Bounds on the magnetization of the Hubbard model on the two-leg ladder with flux π at n = 1

Spin-½ electrons move on an infinite one-dimensional lattice with sites A and B in each cell. Each cell's bonds, with the far end's cell offset in brackets, are of two types:
  α: A–A(1), with t = 1; B–B(1), with t = −1
  β (rungs): A–B, with t = 2
Each site has three bonds.

  H = −Σ_bonds t T_ij + Σ_sites (U/2) q_i²,

with T_ij = Σ_σ (c†_iσ c_jσ + h.c.) and q_i = n_i − 1. Here U = 4. There is n = 1 electron per site. Let m be twice the total Sᶻ per site, and e(m) the lowest energy per site at that m. How large can m be in a ground state, with and without a field term −b m?

Bounds are rounded outwards (lower ones down, upper ones up), and the lines' intercepts down; a tiny safety margin can shift even round values. Percentages come from the printed numbers, and the percentage of saturation is rounded up.

Lower bounds come from Anderson's argument. In a symmetry-averaged state equivalent terms have equal means, so one cell of H − 2bSᶻ has the same mean as any cluster operator h with the same total coefficient for each type of term. That mean is at least the lowest level of h over all particle numbers. All sites are equivalent. Symmetries may change signs of c, so within a type a hopping on a bond of opposite t counts with a minus sign. The coefficients are optimized on the sites A0 B0 A1 B1, and then on A0 B0 A1 B1 A2 B2 A3, there with T_ij and S_i·S_j allowed on further pairs (S_i the spin at i), in 7 s a point. Sites are named by position, so B1 is site B of cell 1. Upper bounds are from matrix-product states of bond dimension up to 56. The gap between the two is given relative to the energy 1.590 that the lowest trial state gains over uncorrelated sites, filled at random so as to minimize just the on-site terms. These have energy 0.

At m = 1/4, with sites numbered from 1 as listed, the coefficients on four sites, at b = 1.924, round to
  h = −T_13 + T_24 − 2(T_12 + T_34)/2 + 2(q_1² + q_3²)/2 + 2(q_2² + q_4²)/2 − 3.848(Sᶻ_1 + Sᶻ_3)/2 − 3.848(Sᶻ_2 + Sᶻ_4)/2.
With 0, 1, 2, … electrons the lowest levels are about 4.00, 0.62, −2.75, −3.42, −3.924, −3.42, −2.75, 0.62, 4.00. The proved minimum gives e ≥ [−3.9241 + 1.924 × 0.5]/2 ≥ −1.482.

At m = 3/4, the coefficients on four sites, at b = 2, round to
  h = −T_13 + T_24 − 2(T_12 + T_34)/2 + 2(q_1² + q_3²)/2 + 2(q_2² + q_4²)/2 − 4(Sᶻ_1 + Sᶻ_3)/2 − 4(Sᶻ_2 + Sᶻ_4)/2.
The levels are about 4.00, 0.59, −2.83, −3.45, −4.000, −3.45, −2.83, 0.59, 4.00. The proved minimum gives e ≥ [−4.0001 + 2 × 1.5]/2 ≥ −0.501.

The table's other lower bounds, including all those on 7 sites, come from separate certificates that are not shown. Unless stated otherwise, what follows uses the better lower bound in each row. Full polarization is m = 1. Each certificate holds at every m, as a line of slope b below e(m).
m | lower bound, 4 sites | lower bound, 7 sites | upper bound | gap | the better bound's line
0 | −1.962 | −1.605 | −1.590 | 0.94% | −1.605
1/4 | −1.482 | −1.308 | −1.215 | 5.8% | −1.714 + 1.621m
1/3 | −1.321 | −1.171 | −1.087 | 5.3% | −1.726 + 1.665m
1/2 | −1.001 | −0.887 | −0.826 | 3.8% | −1.75 + 1.726m
2/3 | −0.667 | −0.597 | −0.557 | 2.5% | −1.766 + 1.753m
3/4 | −0.501 | −0.449 | −0.420 | 1.8% | −1.795 + 1.794m
The fully polarized state is a single product state, with e(1) = 0 exactly.

Without a field, no line may lie above a trial energy at the ground state's m. Here the state with m = 0 reaches −1.590, so m ≤ (−1.590 + 1.714)/1.621 ≤ 0.08. That is 8% of saturation at most. The lattice is bipartite with equal sublattices and half filled, so by Lieb's theorem finite periodic samples of even length have singlet ground states. By convexity and spin reversal e(0) is the minimum, so full polarization costs at least 0.000 + 1.590 = 1.59 and at most 0.000 + 1.605 = 1.605 per site. To beat the state with m = 3/4, saturation needs b ≥ (0.000 + 0.420)/0.25 ≥ 1.680.

In a field, m minimizes e − bm. A line a + sm and a trial value Φ of e − bm then require a + (s − b)m ≤ Φ.
  At b = 0.4 the state with m = 0 reaches −1.590, so m ≤ (−1.590 + 1.714)/(1.621 − 0.4) ≤ 0.11.
  At b = 0.7 the state with m = 0 reaches −1.590, so m ≤ (−1.590 + 1.714)/(1.621 − 0.7) ≤ 0.14.
  At b = 1.1 the state with m = 0 reaches −1.590, so m ≤ (−1.590 + 1.714)/(1.621 − 1.1) ≤ 0.24.
  At b = 1.4 the state with m = 0 reaches −1.590, so m ≤ (−1.590 + 1.750)/(1.726 − 1.4) ≤ 0.50.

Convexity also brackets the field that holds a given m between chords:
  m = 1/4: b ≥ (−1.308 + 1.590)/0.25 ≥ 1.12 and b ≤ (0.000 + 1.308)/0.75 ≤ 1.75
  m = 1/3: b ≥ (−1.171 + 1.590)/(1/3) ≥ 1.25 and b ≤ (0.000 + 1.171)/(2/3) ≤ 1.76
  m = 1/2: b ≥ (−0.887 + 1.590)/0.5 ≥ 1.40 and b ≤ (0.000 + 0.887)/0.5 ≤ 1.78
  m = 2/3: b ≥ (−0.597 + 1.590)/(2/3) ≥ 1.48 and b ≤ (0.000 + 0.597)/(1/3) ≤ 1.80
  m = 3/4: b ≥ (−0.449 + 1.215)/0.5 ≥ 1.53 and b ≤ (0.000 + 0.449)/0.25 ≤ 1.80